Pair binding on an eight-site piece of the square lattice in the repulsive Hubbard model, over a range of U

The sites, with one orbital each, lie on a square grid:

 1   2   3   4   5   6
         7   8

The eight nearest-neighbour bonds are 1–2–3–4–5–6, 7–8, 3–7 and 4–8. The Hamiltonian is H = −t Σ hᵢⱼ + U Σ nᵢ↑nᵢ↓, where hᵢⱼ = Σσ (c†ᵢσ cⱼσ + h.c.) hops along a bond. Here t = 1, so energies are in units of t.

E(N) is the lowest energy of this finite model with N electrons, and Δ = E(8) + E(6) − 2E(7) is negative when a pair binds. What is its sign throughout 1.5 ≤ U ≤ 4?

Lower bounds are rounded down, intervals where Δ's sign is proved are rounded inwards, and those that contain a change of sign outwards. Percentages come from the printed intervals.

The one-electron levels are ±2.303, ±1.303, ±1 and 0 (twice), so seven free electrons leave an open shell, with one in the two orbitals at 0. Values on a grid prove nothing in between, but each E is a minimum of functions linear in U, and so is concave. It therefore lies above the chord through any two lower bounds, between their points, and below the straight line ⟨H(U)⟩ of any one trial state, whose slope is that state's number of doubly occupied sites. The lower bounds below come from verified Cholesky factorizations (the numbers of multiplets are 3136 for N = 6, 3920 for N = 7 and 4900 for N = 8; 73 s in all), and the lines from the lowest state at each point, rounded upwards.

U | E(6) ≥ | line above E(6) | E(7) ≥ | line above E(7) | E(8) ≥ | line above E(8)
1.5 | −7.7510 | −8.9464 + 0.797U | −7.2918 | −8.891 + 1.0663U | −6.8459 | −8.8358 + 1.3267U
1.8 | −7.5212 | −8.8453 + 0.7357U | −6.9839 | −8.7601 + 0.9869U | −6.4621 | −8.6808 + 1.2327U
2 | −7.3780 | −8.7723 + 0.6973U | −6.7916 | −8.6636 + 0.9361U | −6.2217 | −8.5661 + 1.1723U
2.2 | −7.2422 | −8.6956 + 0.6607U | −6.6094 | −8.5608 + 0.8871U | −5.9931 | −8.4438 + 1.1141U
2.5 | −7.0518 | −8.5751 + 0.6094U | −6.3538 | −8.3972 + 0.8174U | −5.6715 | −8.2483 + 1.0308U
2.8 | −6.8762 | −8.45 + 0.5622U | −6.1185 | −8.225 + 0.7524U | −5.3741 | −8.0418 + 0.9528U
3 | −6.7667 | −8.3649 + 0.5328U | −5.9721 | −8.1071 + 0.7118U | −5.1885 | −7.8999 + 0.9039U
3.2 | −6.6630 | −8.2791 + 0.5051U | −5.8336 | −7.9877 + 0.6732U | −5.0124 | −7.7557 + 0.8574U
3.4 | −6.5646 | −8.193 + 0.479U | −5.7027 | −7.8676 + 0.6368U | −4.8454 | −7.6102 + 0.8133U
3.5 | −6.5173 | −8.1499 + 0.4665U | −5.6399 | −7.8075 + 0.6194U | −4.7651 | −7.5372 + 0.7921U
3.8 | −6.3828 | −8.0212 + 0.4312U | −5.4616 | −7.6278 + 0.5701U | −4.5366 | −7.3184 + 0.7321U
4 | −6.2987 | −7.9363 + 0.4095U | −5.3506 | −7.5093 + 0.5397U | −4.3940 | −7.1734 + 0.6949U

The lines above the mean of E(6) and E(8) from U = 2.5 and 2.8 meet at U ≈ 2.64856, at a height of −6.2396. The rival chord, under E(7), is at −6.2373 there and clears both ends too, so Δ < 0 on that whole interval. Between U = 3.5 and 3.8, the chord under E(7) minus the line −7.84355 + 0.6293U above the mean of E(6) and E(8) goes from 0.0011 to −0.00939, which gives Δ < 0 from 3.5 up to 3.53. Between U = 3.8 and 3.5, the chord under the mean of E(6) and E(8) minus the line −7.6278 + 0.5701U above E(7) goes from 0.00172 to −0.00875, which gives Δ > 0 from 3.8 down to 3.76. The points were chosen one at a time, each near the middle of a stretch that was still open, skipping any where Δ is numerically near 0 at both ends. Using every interval's chords and the lines from its two ends, they decide this much:

point added | proved | share of the range left open
1.5 and 4 | Δ < 0 on (1.5, 1.52); Δ > 0 on (3.99, 4) | 99%
3 | Δ < 0 on (1.5, 1.53) and (2.97, 3.05); Δ > 0 on (3.96, 4) | 94%
2 | Δ < 0 on (1.5, 1.6), (1.88, 2.06) and (2.95, 3.05); Δ > 0 on (3.96, 4) | 83%
3.5 | Δ < 0 on (1.5, 1.6), (1.88, 2.06), (2.95, 3.09) and (3.47, 3.52); Δ > 0 on (3.92, 4) | 78%
2.5 | Δ < 0 on (1.5, 1.6), (1.88, 2.13), (2.37, 2.63), (2.89, 3.09) and (3.47, 3.52); Δ > 0 on (3.92, 4) | 62%
3.8 | Δ < 0 on (1.5, 1.6), (1.88, 2.13), (2.37, 2.63), (2.89, 3.09) and (3.47, 3.53); Δ > 0 on (3.76, 4) | 56%
3.2 | Δ < 0 on (1.5, 1.6), (1.88, 2.13), (2.37, 2.63), (2.89, 3.3) and (3.44, 3.53); Δ > 0 on (3.76, 4) | 46%
1.8 | Δ < 0 on (1.5, 2.13), (2.37, 2.63), (2.89, 3.3) and (3.44, 3.53); Δ > 0 on (3.76, 4) | 35%
2.8 | Δ < 0 on (1.5, 2.13), (2.37, 3.3) and (3.44, 3.53); Δ > 0 on (3.76, 4) | 24%
2.2 | Δ < 0 on (1.5, 3.3) and (3.44, 3.53); Δ > 0 on (3.76, 4) | 15%
3.4 | Δ < 0 on (1.5, 3.53); Δ > 0 on (3.76, 4) | 9.2%

Δ changes sign somewhere in 3.53 ≤ U ≤ 3.76. Repulsion alone thus binds a pair here: at U = 2.2, two copies of the cluster gain at least 0.0160 (in units of t) by holding 6 and 8 electrons instead of 7 each.